Cutting a 13-site piece of the square lattice into fragments: lower bounds in the Hubbard model

The sites, with one orbital each, lie on a square grid:

     1   2
 3   4   5   6   7
 8       9  10  11
        12  13

The 16 nearest-neighbour bonds are 1–2, 3–4–5–6–7, 9–10–11, 12–13, 1–4, 2–5, 3–8, 5–9, 6–10, 7–11, 9–12 and 10–13. The Hamiltonian is H = −t Σ hᵢⱼ + U Σ nᵢ↑nᵢ↓, where hᵢⱼ = Σσ (c†ᵢσ cⱼσ + h.c.) hops along a bond. Here t = 1 and U = 8, so energies are in units of t.

We bound E₀, the lowest energy of this finite lattice model with 13 electrons, using interacting pieces of at most six sites.

Bounds are rounded outwards (lower ones down, upper ones up, after a tiny safety margin that can shift even round values). Gaps and percentages come from the printed numbers.

From above, the best determinant found gives −3.837 and a matrix-product state of bond dimension 200 gives E₀ ≤ −4.781, with a hopping energy of −8.78. For a lower bound, put xᵢ = nᵢ − 1 and qᵢ = xᵢ²/2. Since Σxᵢ = 0, the on-site terms equal 8Σqᵢ. If H is cut into pieces, E₀ is at least the sum of their lowest eigenvalues, each taken over all electron numbers N and spins S (Anderson's bound).

Start with the bonds. Each term is shared equally among those of the 16 pieces that contain it. Like pieces share a row.

piece | how many | N, S | energy ≥
−h₁₂ + 4(q₁ + q₂) | 3 | 2, 0 | −0.829
−h₁₄ + 4q₁ + (8/3)q₄ | 4 | 2, 0 | −0.937
−h₂₅ + 4q₂ + 2q₅ | 3 | 2, 0 | −1.001
−h₃₈ + 4q₃ + 8q₈ | 1 | 2, 0 | −0.606
−h₄₅ + (8/3)q₄ + 2q₅ | 5 | 2, 0 | −1.149

So E₀ ≥ −3×0.829 − 4×0.937 − 3×1.001 − 0.606 − 5×1.149 = −15.589. The pieces' ground states disagree: ⟨q₃⟩ is 0.042 in {3, 8} but 0.090 in {3, 4} (the symmetry-averaged trial state has 0.038). Moving a little of a term to the piece where it contributes the higher energy raises the sum.

The next table tunes the shares, then adds a free-electron piece that spans the whole graph (its minimum is −Σ|one-electron levels|), and then lets overlapping pieces trade terms Sᵢ·Sⱼ, xᵢxⱼ and longer hops that cancel in the sum. A piece that lies inside a larger one is dropped. A linking piece is a bond that those rings miss, with its neighbours if that makes at most six.

pieces | how many | sites in each | equal | tuned | free piece | trades | gap/hopping energy | seconds
bonds | 16 | 2 | −15.59 | −15.25 | −11.95 | −11.95 | 82% | 1.3
stars (a site and its neighbours) | 12 | 3–5 | −8.37 | −6.38 | −6.38 | −6.20 | 16% | 3.4
connected triples | 28 | 3 | −9.94 | −8.23 | −8.19 | −8.14 | 38% | 4.5
squares with linking pieces | 5 | 4–5 | −6.89 | −6.51 | −6.51 | −6.42 | 19% | 1.6
connected sets of four | 49 | 4 | −9.69 | −6.22 | −6.22 | −5.87 | 12% | 20
fused squares (joined in pairs where they share a bond) with linking pieces | 4 | 4–6 | −6.19 | −5.74 | −5.74 | −5.67 | 10% | 4.6

For the fused squares with linking pieces, the three steps remove 32%, 0% and 5% of the equal shares' gap. The connected sets of four end above the squares with linking pieces, although the latter have up to five sites.

Here is a whole certificate on the fused squares with linking pieces, with the shares from the column “trades” rounded. One piece is left with no terms. Copies are images under the symmetry (6↔9, 7↔12, 11↔13). A piece's slack is its mean in the symmetry-averaged trial state less its bound.

piece | copies | N, S | energy ≥ | slack
−(h₁₂ + h₂₅) − 0.75h₁₄ − 0.65h₄₅ + 7.5q₁ + 8q₂ + 0.25q₄ + 3.4q₅ − 1.75x₁x₄ − 1.65x₄x₅ − 0.35(S₁·S₄ + S₁·S₅) − 0.25S₄·S₅ | 1 | 4, 1 | −1.153 | 0.248
−0.25h₁₄ − (h₃₄ + h₃₈) − 0.35h₄₅ + 0.5q₁ + 8(q₃ + q₈) + 7.75q₄ + 0.2q₅ + 1.75x₁x₄ + 1.65x₄x₅ + 0.35(S₁·S₄ + S₁·S₅) + 0.25S₄·S₅ | 1 | 4, 0 or 6, 0 | −1.086 | 0.120
−0.65h₅₆ − 0.35h₅₉ − (h₆₇ + h₇,₁₁ + h₁₀,₁₁) − 0.75h₆,₁₀ − 0.25h₉,₁₀ + 2.2q₅ + 8(q₆ + q₇ + q₁₁) + 4q₁₀ + 0.95x₅x₆ − 0.95x₅x₉ + 0.05x₆x₁₀ − 0.05x₉x₁₀ + 0.1(S₅·S₆ + S₆·S₁₀) − 0.1(S₅·S₉ + S₉·S₁₀) | 2 | 6, 0 | −1.734 | 0.279

So E₀ ≥ −1.153 − 1.086 − 2×1.734 = −5.707. The slacks of all copies add up to 0.926, which is this certificate's gap, and 60% of that lies in the piece on {5, 6, 7, 9, 10, 11} and its image. The best entry in the table of all the cuts gives −5.67 ≤ E₀ ≤ −4.781.